A trapped electron with 38 nuclei, in a field

An electron spin 1/2 has H = 3000 Sᶻ + Σ A S·I (model values, MHz) with 6 × ³⁵Cl (I = 3/2, A = 40), 8 × ²³Na (I = 3/2, A = 30) and 24 × ²³Na (I = 3/2, A = 2). Bound the lowest energy E at M = Sᶻ + Σ Iᶻ = −81/2, 1/2 and 57/2.

Bounds are rounded outwards (lower ones down, upper ones up), and the pieces' minima and the coefficients in Hψ/ψ are rounded down. Gains and percentages come from the printed bounds.

A star of bonds has no sign problem, so by Perron–Frobenius each group's total spin K is maximal in the lowest state, K = (9, 12, 36). Give each a piece A S·K + βSᶻ − μm, with m = Sᶻ + Kᶻ. These sum to H − μM if Σβ = 3000 + 2μ, and then E ≥ μM + the sum of their minima. Their lower Breit–Rabi levels are −A/4 − μm − ½√(A²(K+½)² + 2Aβm + β²), or AK/2 ± β/2 − μm in the stretched states m = ±(K+½). With μ = 0, β = (1562, 1314, 124) gives E ≥ −964.778 − 840.249 − 98.369 = −1903.396 at every M.

Barta's bound is E ≥ min Hψ/ψ for any ψ > 0, with the off-diagonal elements made negative. View a group as 2K qubits with n up, and take ψ = Π zⁿ. To the diagonal energy, flip-flops add −Σ|A|z(2K − n)/2 with the electron up, and −Σ|A|n/(2z) with it down.

M = −81/2. The basis state Sᶻ = −1/2, Kᶻ = (8, −12, −36) gives E ≤ −(3000 + 40×8 − 30×12 − 2×36)/2 = −1444. With μ = −17.6 the minima are:
  A = 40, β = 1424, at m = 7/2: −10 + 61.6 − ½√(380² + 398720 + 1424²) ≥ −750.101
  A = 30, β = 1482, at m = −17/2: −7.5 − 149.6 − ½√(375² − 755820 + 1482²) ≥ −785.815
  A = 2, β = 58.8, at m = −73/2 (stretched): 36 − 29.4 − 642.4 ≥ −635.800
So E ≥ −750.101 − 785.815 − 635.800 + 712.8 = −1458.916. With z = (5.54, 1.74, 0.0442), Hψ/ψ is at least:
  electron up, Σn = 16: −1519.983 + 130.8n₁ + 41.1n₂ + 1.044n₃, least at (0, 0, 16): −1503.279
  electron down, Σn = 17: −1104 − 23.611n₁ − 23.621n₂ − 23.625n₃, least at (0, 0, 17): −1505.625
So E ≥ −1505.625 by Barta. Diagonalizing 324 states certifies [−1457.099, −1457.098], with ⟨Kᶻ⟩ ≈ (4.39, −8.40, −36.00).

M = 1/2. The basis state Sᶻ = −1/2, Kᶻ = (9, 12, −20) gives E ≤ −(3000 + 40×9 + 30×12 − 2×20)/2 = −1840. With μ = −1.06 the minima are:
  A = 40, β = 1292, at m = 17/2: −10 + 9.01 − ½√(380² + 878560 + 1292²) ≥ −821.390
  A = 30, β = 1078, at m = 23/2: −7.5 + 12.19 − ½√(375² + 743820 + 1078²) ≥ −710.595
  A = 2, β = 627.88, at m = −39/2: −0.5 − 20.67 − ½√(73² − 48974.64 + 627.88²) ≥ −317.223
So E ≥ −821.390 − 710.595 − 317.223 − 0.53 = −1849.738. With z = (4.3, 4.3, 4.5), Hψ/ψ is at least:
  electron up, Σn = 57: −2316 + 106n₁ + 79.5n₂ + 5.5n₃, least at (0, 0, 57): −2002.5
  electron down, Σn = 58: −1104 − 24.652n₁ − 18.489n₂ − 1.223n₃, least at (18, 24, 16): −2011.04
So E ≥ −2011.04 by Barta. Diagonalizing 950 states certifies [−1843.7526, −1843.7525], with ⟨Kᶻ⟩ ≈ (9.00, 12.00, −19.99).

M = 57/2. The basis state Sᶻ = −1/2, Kᶻ = (9, 12, 8) gives E ≤ −(3000 + 40×9 + 30×12 + 2×8)/2 = −1868. With μ = −0.97 the minima are:
  A = 40, β = 1284, at m = 17/2: −10 + 8.245 − ½√(380² + 873120 + 1284²) ≥ −818.177
  A = 30, β = 1060.06, at m = 23/2: −7.5 + 11.155 − ½√(375² + 731441.4 + 1060.06²) ≥ −702.708
  A = 2, β = 654, at m = 17/2: −0.5 + 8.245 − ½√(73² + 22236 + 654²) ≥ −329.628
So E ≥ −818.177 − 702.708 − 329.628 − 27.645 = −1878.158. With z = (5.678, 7.904, 132.6), Hψ/ψ is at least:
  electron up, Σn = 85: −13332.72 + 133.56n₁ + 133.56n₂ + 133.6n₃, least at (18, 24, 43): −1978.4
  electron down, Σn = 86: −1104 − 23.523n₁ − 16.898n₂ − 1.008n₃, least at (18, 24, 44): −1977.318
So E ≥ −1978.4 by Barta. Diagonalizing 754 states certifies [−1871.8132, −1871.8131], with ⟨Kᶻ⟩ ≈ (9.00, 12.00, 8.01).

Each bound's distance from the upper end of E's enclosure, relative to that end's gain below the basis state. The last two bounds optimize a log ψ that is quadratic in the n's:
M | gain | pieces | Barta | quadratic, lower | quadratic, upper
−81/2 | 13.098 | 14% | 370% | −1457.83 (5.6%) | −1457.086 (0.092%)
1/2 | 3.7525 | 160% | 4458% | −1851.58 (209%) | −1843.7521 (0.011%)
57/2 | 3.8131 | 166% | 2795% | −1878.98 (188%) | −1871.8126 (0.013%)